Bounds on the magnetization curve of the spin-1 Heisenberg antiferromagnet on the Shastry–Sutherland lattice, J = (1, 1/4)

Spins 1 sit on the infinite Shastry–Sutherland lattice (a square lattice with orthogonal diagonal dimers, equivalent to the tiling 3².4.3.4). Its 2D cell has four sites (A1 to A4), and A2(−1,0) is A2 shifted by (−1,0) cells. Each cell's ten bonds form two symmetry classes:
class 1, J₁ = 1: A1–A2, A1–A2(−1,0), A1–A3, A1–A3(0,1), A2–A4, A2–A4(0,1), A3–A4, A3–A4(−1,0) (making a connected net)
class 2, J₂ = 1/4: A1–A4(−1,1), A2–A3 (making dimers)
H = Σ J Sᵢ·Sⱼ − h Σ Sᶻᵢ counts each bond once, with ħ = 1. Bound the ground-state energy per site e at every h ≥ 0, and the field h* at which all spins become polarized.

Decimal bounds and ranges are rounded outwards (lower ends down, upper ends up). Gaps come from the rounded bounds.

Let c₁, c₂ be the mean of ⟨S·S⟩ over each class, and m that of ⟨Sᶻ⟩. Then e = 2c₁ + (1/8)c₂ − hm. A piece with total spin T has Tᶻ ≤ T, so any rising line under its levels, plotted against T, is an operator inequality in Tᶻ. Averaged over the piece's symmetry copies, it holds for these means in any state. S₁, S₂, … are a piece's spins as listed, and a sum of spins shares its letter with its quantum number.

The bond A1–A2 has levels −2, −1, 1 at T = 0, 1, 2, so c₁ ≥ max[−2, 2m − 2, 4m − 3].
The bond A1–A4(−1,1) likewise gives c₂ ≥ max[−2, 2m − 2, 4m − 3].
(a) On the square {A1, A4, A2, A3} (opposite corners first), K = S₁+S₂, L = S₃+S₄ and T = K+L give K·L = (1/2)T(T+1) − (1/2)L(L+1) − (1/2)K(K+1). Its lowest level for each T is −6, −5, −3, 0, 4 at T = 0, 1, 2, 3, 4, and Tᶻ averages to 4m. So
  4c₁ ≥ max[−6, 4m − 6, 8m − 7, 12m − 9, 16m − 12].
(b) On the triangle {A1, A2, A3}, T = S₁+S₂+S₃ gives S₁·S₂ + S₁·S₃ + S₂·S₃ = (1/2)T(T+1) − 3. Its lowest level for each T is −3, −2, 0, 3 at T = 0, 1, 2, 3, and Tᶻ averages to 3m. So
  2c₁ + c₂ ≥ max[−3, 3m − 3, 6m − 4, 9m − 6].
(c) On the 5-site piece {A1, A2(−1,0), A3(0,1), A2, A3}, K = S₄+S₅, L = S₂+S₃+K and T = S₁+L give 2S₁·L + S₄·S₅ = T(T+1) − L(L+1) + (1/2)K(K+1) − 4. Its lowest level for each T is −6, −8, −9, −9, −1, 9 at T = 0, 1, 2, 3, 4, 5, and Tᶻ averages to 5m. So
  8c₁ + c₂ ≥ max[−9, 40m − 33, 50m − 41].

Minimizing e under these, with c₁ ≤ 1, c₂ ≤ 1 and |m| ≤ 1, gives a broken line:
h | optimal c₁, c₂ | optimal m | e ≥
0 to 2 | −5/4, 1 | 1/4 | −19/8 − (1/4)h
2 to 31/8 | −23/20, 1/5 | 3/10 | −91/40 − (3/10)h
31/8 to 17/4 | −13/12, 1/6 | 1/3 | −103/48 − (1/3)h
17/4 to 6 | −3/4, 1/2 | 1/2 | −23/16 − (1/2)h
6 to 51/8 | −1/4, 1/2 | 2/3 | −7/16 − (2/3)h
51/8 to 65/8 | 0, 3/4 | 3/4 | 3/32 − (3/4)h
above 65/8 | 1, 1 | 1 | 17/8 − h
As e is concave in h, and its slope is at least −1, only the corners need proof, each by a positive combination of the inequalities. For example:
  h = 0: e = (1/8)(−c₂) + (1/4)(8c₁ + c₂) ≥ −1/8 − 9/4 = −19/8
  h = 17/4: e = (7/4)(c₁ − 2m) + (1/8)(2c₁ + c₂ − 6m) ≥ −49/16 − 1/2 = −57/16
  h = 65/8: e = (7/4)(c₁ − 4m) + (1/8)(2c₁ + c₂ − 9m) ≥ −21/4 − 3/4 = −6

Trial states give upper bounds. In the cone state the spins have azimuth 0° at A1, 180° at A2, 180° at A3, 0° at A4 in every cell, and one polar angle θ. So e ≤ −(15/8) sin²θ + (17/8) cos²θ − h cos θ, which is least at cos θ = (1/8)h, up to 1.
State 1 has A1 and A4 down and the rest up: c₁ = −1, c₂ = 1 and m = 0, so e ≤ −15/8.
State 2 has all spins up: c₁ = 1, c₂ = 1 and m = 1, so e ≤ 17/8 − h.

The pieces are added one at a time below. Gaps are relative to 1.875, the size of the trial energy at h = 0. The last column is what the inequalities allow once e is at most the trial energy, before that is rounded.
h | e ≥ from bonds | with (a) | with (b) | with (c) | e ≤ | gap | m over its saturated value
0 | −4.250 | −3.250 | −3.000 | −2.375 | −1.875 (state 1) | 27% | ≤ 0.40
2 | −4.250 | −3.250 | −3.000 | −2.875 | −2.125 (cone) | 40% | ≤ 0.58
4 | −4.250 | −3.688 | −3.480 | −3.480 | −2.875 (cone) | 32% | 0.12 to 0.76
6 | −5.125 | −4.625 | −4.438 | −4.438 | −4.125 (cone) | 17% | 0.32 to 0.89
8 | −6.125 | −6.000 | −5.907 | −5.907 | −5.875 (state 2) | 1.7% | 0.73 to 1.00

Above h = 65/8 the lower bound equals the polarized state's energy, so h* ≤ 65/8. The cone is lower than that state up to h = 8. So 8.000 ≤ h* ≤ 8.125.